Counting the levels of a Coulomb potential with an exponential well

In the continuum in three dimensions, H = −½∇² + V(r) in atomic units, with V(r) = −1/r − 0.5e^(−r). For E = −0.01, −0.02 and −0.04, limit the number N(ℓ) of levels below E with angular momentum ℓ, and the total Σ(2ℓ + 1)N(ℓ).

Limits and their constants are rounded outwards to the digits shown (lower ones down, upper ones up), before being turned into whole counts; bounds on q may have an extra margin. The tables' limits and the percentages come from the printed numbers.

In t = ln r, N(ℓ) counts the levels of −d²/dt² − q below −λ², where λ = ℓ + ½ and q = r²(E − V)/0.5. At E = −0.01, q = 2r − 0.02r² + r²e^(−r), which peaks at r ≈ 50 and vanishes at 100. As q ≤ 50.01 ≤ 7.5², only ℓ ≤ 6 can count (Hardy). Each nodal interval needs its own share of ∫q₊^p dt, where q₊ = max(q, 0) (Bargmann for p = 1, otherwise Glaser–Martin–Grosse–Thirring):
∫q₊ dt ≈ 101.00, times 1/2, gives N ≤ 50.51/λ
∫q₊² dt ≈ 3341.5, times 3/16, gives N ≤ 626.6/λ³
∫q₊⁴ dt ≈ 5715000, times 945/8192, gives N ≤ 659300/λ⁷
∫√q₊ dt ≈ 22.520, times 2/π, gives N ≤ 14.34, as V is monotonic (Calogero–Cohn)
Solvable wells in t, with y ∝ r^b, give both limits. Morse's c + A(2y − y²) has ⌈(√A − √(λ² − c))/|b| − ½⌉ levels. A negative count means none. Interval arithmetic proves:
(a) Aimed at ℓ = 0, y = r/50 allows q ≥ 50(2y − y²), so N ≥ ⌈6.571 − λ⌉.
(b) Aimed at ℓ = 4, y = r/50 allows q ≤ 0.55 + 50(2y − y²), so N ≤ ⌈6.572 − √(λ² − 0.55)⌉ for λ² > 0.55.
(c) Aimed at ℓ = 0, y = r/59 allows q ≤ 0.11 + 67(2y − y²), so N ≤ ⌈7.686 − √(λ² − 0.11)⌉.
The table has the three integral limits that depend on λ, which are to be rounded down, and the lettered ones, which are to be rounded up. Then come the range that all the limits prove, Calogero and Cohn's included, and the true N from a validated node count.
ℓ | p=1 | p=2 | p=4 | (a) | (b) | (c) | proved | N
0 | 101.1 | 5020 | 84400000 | 6.07 | none | 7.32 | 7–8 | 7
1 | 33.7 | 186 | 38600 | 5.07 | 5.27 | 6.23 | 6 | 6
2 | 20.3 | 40.2 | 1090 | 4.07 | 4.19 | 5.21 | 5 | 5
3 | 14.5 | 14.7 | 103 | 3.07 | 3.16 | 4.21 | 4 | 4
4 | 11.3 | 6.88 | 17.7 | 2.07 | 2.14 | 3.20 | 3 | 3
5 | 9.19 | 3.77 | 4.34 | 1.07 | 1.13 | 2.20 | 2 | 2
6 | 7.78 | 2.29 | 1.35 | 0.07 | 0.12 | 1.20 | 1 | 1
The total, 140, is bracketed by 7 + 18 + 25 + 28 + 27 + 22 + 13 = 140 and 8 + 18 + 25 + 28 + 27 + 22 + 13 = 141. For ℓ ≤ 6, Bargmann alone allows 687, and all the integrals 324. Numerically, as λ rises from ½, N drops at λ ≈ 0.69, 1.67, 2.60, 3.57, 4.57, 5.57 and 6.57. These have Σλ ≈ 25.24 and Σλ³ ≈ 619.9, which are 50% and 99% of their Lieb–Thirring limits, 50.51 and 626.6.

At E = −0.02, q = 2r − 0.04r² + r²e^(−r), which peaks at r ≈ 25 and vanishes at 50.0. As q ≤ 25.01 ≤ 5.5², only ℓ ≤ 4 can count. The integrals are about 51.000, 841.23, 357750 and 16.016, so N ≤ 25.51/λ, 157.8/λ³, 41270/λ⁷ and 10.20.
(a) Aimed at ℓ = 0, y = r/25 allows q ≥ 25(2y − y²), so N ≥ ⌈4.500 − λ⌉.
(b) Aimed at ℓ = 3, y = r/25 allows q ≤ 1.01 + 24(2y − y²), so N ≤ ⌈4.399 − √(λ² − 1.01)⌉ for λ² > 1.01.
(c) Aimed at ℓ = 0, y = r/29 allows q ≤ 0.11 + 33(2y − y²), so N ≤ ⌈5.245 − √(λ² − 0.11)⌉.
ℓ | p=1 | p=2 | p=4 | (a) | (b) | (c) | proved | N
0 | 51.1 | 1270 | 5290000 | 4.00 | none | 4.88 | 4–5 | 5
1 | 17.1 | 46.8 | 2420 | 3.00 | 3.29 | 3.79 | 3–4 | 4
2 | 10.3 | 10.1 | 67.7 | 2.00 | 2.11 | 2.77 | 2–3 | 3
3 | 7.29 | 3.69 | 6.42 | 1.00 | 1.05 | 1.77 | 1–2 | 2
4 | 5.67 | 1.74 | 1.11 | 0.00 | 0.02 | 0.76 | 0–1 | 1
The total, 55, is bracketed by 4 + 9 + 10 + 7 = 30 and 5 + 12 + 15 + 14 + 9 = 55.

At E = −0.04, q = 2r − 0.08r² + r²e^(−r), which peaks at r ≈ 12 and vanishes at 25.0. As q ≤ 12.51 ≤ 4.5², only ℓ ≤ 3 can count. The integrals are about 26.000, 215.75, 22766 and 11.420, so N ≤ 13.01/λ, 40.46/λ³, 2627/λ⁷ and 7.28.
(a) Aimed at ℓ = 0, y = r/12 allows q ≥ 12(2y − y²), so N ≥ ⌈2.964 − λ⌉.
(b) Aimed at ℓ = 2, y = r/14 allows q ≤ 1.15 + 12(2y − y²), so N ≤ ⌈2.965 − √(λ² − 1.15)⌉ for λ² > 1.15.
(c) Aimed at ℓ = 0, y = r/15 allows q ≤ 18(2y − y²), so N ≤ ⌈3.743 − λ⌉.
ℓ | p=1 | p=2 | p=4 | (a) | (b) | (c) | proved | N
0 | 26.1 | 324 | 337000 | 2.46 | none | 3.25 | 3–4 | 3
1 | 8.68 | 11.99 | 154 | 1.46 | 1.92 | 2.25 | 2 | 2
2 | 5.21 | 2.59 | 4.31 | 0.46 | 0.71 | 1.25 | 1 | 1
3 | 3.72 | 0.95 | 0.41 | −0.54 | −0.36 | 0.25 | 0 | 0
The total, 14, is bracketed by 3 + 6 + 5 = 14 and 4 + 6 + 5 = 15.

Where the rounded working above lands on a short decimal, the bound is taken one unit further out, to allow for the digits not shown.